A relativistic kinetic energy with a linear potential in three dimensions

(a) A particle in three dimensions has H = √(p² + M²) + V with M = 2 and V = 2r (ħ = c = 1). Enclose its lowest energy E₀ with angular momentum ℓ = 1.
(b) As in (a), with ℓ = 2.

Bounds are rounded outwards (lower ones down, upper ones up), and Kato's constant is rounded down. Gaps and percentages come from the rounded numbers as printed.

(a) Writing ψ = rYf(r), with Y a spherical harmonic, makes f a radial function in 5 dimensions, on which |p| acts as it does there. As e^(−t|p|) preserves positivity, Barta's |p| ≥ (|p|φ)/φ holds for φ > 0. On the Poisson kernel b(b² + r²)^(−3), and on its integral over b, |p| acts as −∂/∂b. By Cauchy–Schwarz, √(p² + M²) ≥ k|p| + M√(1 − k²) for 0 ≤ k ≤ 1.

Kato's inequality has the constant π/2 > 25/16 here, so |p| ≥ (25/16)/r. With k = 4/5 and U = V + (4/5)((25/16)/r),
  r(U − 25/8) = 2r² − 25r/8 + 5/4 = 2(r − 25/32)² + 15/512 ≥ 0
so E₀ ≥ 25/8 + 6/5 = 173/40 = 4.325.

φ = (16/25 + r²)^(−2) gives |p| ≥ (16/5)/(16/25 + r²). With k = 4/5 and U = V + (4/5)((16/5)/(16/25 + r²)),
  (25r² + 16)(U − 71/20) = 50r³ − 355r²/4 + 32r + 36/5 = 50r(r − 1)² + (45/4)(r − 4/5)² ≥ 0
so E₀ ≥ 71/20 + 6/5 = 19/4 = 4.75.

φ = (121/100 + r²)^(−3) gives |p| ≥ (11/2 − 10r²/11)/(121/100 + r²). With k = 4/5 and U = V + (4/5)((11/2 − 10r²/11)/(121/100 + r²)),
  (100r² + 121)(U − 40/11) = 200r³ − 4800r²/11 + 242r = 200r(r − 11/10)² + 40r²/11 ≥ 0
so E₀ ≥ 40/11 + 6/5 = 266/55 > 4.836.

Upper bound. The state f = e^(−a²r²/2) has ⟨H⟩ ≤ √(5a²/2 + 4) + 16/(3√π·a), by concavity of the root. That is least near a = 1.56, and a = 3/2 gives E₀ ≤ √154/4 + 32/(9√π) < 5.109.

So 4.836 ≤ E₀ ≤ 5.109, a gap of 9.0% of the height above M + min V (3.03). Numerically (uncertified) E₀ ≈ 5.0340. On the same scale the lower bounds 4.325, 4.750 and 4.836 miss it by 23%, 9.4% and 6.5%, and the upper by 2.5%.

(b) Writing ψ = r²Yf(r), with Y a spherical harmonic, makes f a radial function in 7 dimensions, on which |p| acts as it does there. On the Poisson kernel b(b² + r²)^(−4), and on its integral over b, |p| acts as −∂/∂b.

Kato's inequality has the constant 8/π > 5/2 here, so |p| ≥ (5/2)/r. With k = 4/5 and U = V + (4/5)((5/2)/r),
  r(U − 4) = 2r² − 4r + 2 = 2(r − 1)² ≥ 0
so E₀ ≥ 4 + 6/5 = 26/5 = 5.2.

φ = (1 + r²)^(−3) gives |p| ≥ 6/(1 + r²). With k = 4/5 and U = V + (4/5)(6/(1 + r²)),
  (r² + 1)(U − 109/25) = 2r³ − 109r²/25 + 2r + 11/25 = 2r(r − 6/5)² + (11/25)(r − 1)² ≥ 0
so E₀ ≥ 109/25 + 6/5 = 139/25 = 5.56.

φ = (25/16 + r²)^(−4) gives |p| ≥ (35/4 − 4r²/5)/(25/16 + r²). With k = 4/5 and U = V + (4/5)((35/4 − 4r²/5)/(25/16 + r²)),
  (16r² + 25)(U − 441/100) = 32r³ − 404r²/5 + 50r + 7/4 = 32r(r − 13/10)² + (12/5)(r − 17/20)² + 2/125 ≥ 0
so E₀ ≥ 441/100 + 6/5 = 561/100 = 5.61.

Upper bound. The state f = e^(−a²r²/2) has ⟨H⟩ ≤ √(7a²/2 + 4) + 32/(5√π·a), by concavity of the root. That is least near a = 1.53, and a = 3/2 gives E₀ ≤ √190/4 + 64/(15√π) < 5.854.

So 5.610 ≤ E₀ ≤ 5.854, a gap of 6.5% of the height above M + min V (3.78). Numerically (uncertified) E₀ ≈ 5.7817. On the same scale the lower bounds 5.200, 5.560 and 5.610 miss it by 15%, 5.9% and 4.5%, and the upper by 1.9%.